Two-mode Rabi model: lowest level of a sector

A doublet (σz = ±1, σ₊ = σ₋† = |↑⟩⟨↓|) couples to untruncated oscillators a and b. In units of a's quantum,
H = a†a + b†b + 0.25σz + 0.6(ab + a†b†)(σ₊ + σ₋).
Enclose the lowest energy E among the states that H connects to |0,0,↓⟩ (no quanta in a, none in b).

Bounds are rounded outwards (lower ones down, upper ones up). Gaps, misses and percentage errors come from the printed numbers.

abσ₊ annihilates |0,0,↓⟩, and a†b†σ₊ and a†b†σ₋ alternately generate |0,0,↓⟩, |1,1,↑⟩, |2,2,↓⟩, |3,3,↑⟩, |4,4,↓⟩, …. In this chain d(n) = ⟨n|H|n⟩ and β(n) = ⟨n−1|H|n⟩², counting sites from 0.
|2j,2j,↓⟩: d(2j) = 2j + 2j − 0.25 = 4j − 0.25, β(2j) = 0.36(2j)².
|2j+1,2j+1,↑⟩: d(2j+1) = (2j+1) + (2j+1) + 0.25 = 4j + 2.25, β(2j+1) = 0.36(2j+1)².
Thus d = −0.25, 2.25, 3.75, 6.25, 7.75, 10.25, 11.75, 14.25, … and β = 0, 0.36, 1.44, 3.24, 5.76, 9, 12.96, 17.64, ….

For any weight q > 0, a link can lower the energy by at most qψ(n)² + (β/q)ψ(n−1)², by a completed square. So H ≥ diag R, with R(n) = d(n) − q(n) − β(n+1)/q(n+1) and q(0) = 0. The weights q(2j) = 1.6(2j) and q(2j+1) = 1.6(2j+1) give
R(2j) = 4j − 0.25 − 1.6(2j) − 0.225(2j+1) = 0.35j − 0.475,
R(2j+1) = 4j + 2.25 − 1.6(2j+1) − 0.225(2j+2) = 0.35j + 0.2.
So R = −0.475, 0.2, −0.125, 0.55, 0.225, … and E ≥ R(0) = −0.475.

Now keep sites 0 to 4 exact. Beyond site 4, R(n) ≥ R(6) = 0.575 ≥ x = −0.4094, so there the pivots of H − x, eliminated inwards by p(n) = d(n) − x − β(n+1)/p(n+1), are at least q(n). From q(5) = 8, rounding down:
p(4): 8.1594 − 9/8 → 7.0344
p(3): 6.6594 − 5.76/7.0344 → 5.8405
p(2): 4.1594 − 3.24/5.8405 → 3.6046
p(1): 2.6594 − 1.44/3.6046 → 2.2599
p(0): 0.1594 − 0.36/2.2599 → 0.0001
All are positive, so E ≥ −0.4094. The state ψ = (100, −27, 9, −3, 1) has Σψ² = 10820 and Σdψ² = −2500 + 1640.25 + 303.75 + 56.25 + 7.75 = −492, and the links subtract 2(2700√0.36 + 243√1.44 + 27√3.24 + 3√5.76) ≥ 3934.8, so ⟨H⟩ ≤ (−492 − 3934.8)/10820 ≤ −0.4091.

The coupling lowers the level by S = d(0) − E ≈ 0.159. Each row is a separate certificate, whose pivots keep more digits than the worked ones.
last site kept | lower (pivots) | upper (chain cut there) | gap/S | time
1 | −0.413 | −0.386 | 0.17 | 3 ms
2 | −0.4103 | −0.4058 | 0.028 | 3 ms
3 | −0.40937 | −0.40882 | 0.0035 | 3 ms
5 | −0.4092931 | −0.4092839 | 5.8e-5 | 4 ms
6 | −0.4092921 | −0.4092908 | 8.2e-6 | 3 ms
8 | −0.409291862 | −0.409291843 | 1.2e-7 | 3 ms

The bound −0.475 misses by 41% of S, of which 72% is ⟨R⟩ − R(0) and 28% the dropped squares. Uncertified, ⟨a†a⟩ ≈ 0.0822, ⟨b†b⟩ ≈ 0.0822 and ⟨σz⟩ ≈ −0.868.

Second-order perturbation theory about site 0 gives −0.25 − 0.36/2.5 ≈ −0.3940, which is too high by 9.6% of S. Fourth order adds (0.36/2.5²)(0.36/2.5 − 1.44/4) ≈ −0.0124, and the sum, −0.4064, is too high by 1.8% of S. Without the odd links (rotating-wave approximation) the lowest level is the unpaired |0,0,↓⟩, at −0.25, which is too high by 100% of S.

With the couplings scaled by λ, new round weights, and the miss and S taken from each row's upper bound:
λ | bound from the least R | E | its miss/S
0.25 | −0.26500 | [−0.25905, −0.25904] | 66%
0.5 | −0.3063 | [−0.2869, −0.2868] | 53%
1.5 | −0.898 | [−0.695, −0.694] | 46%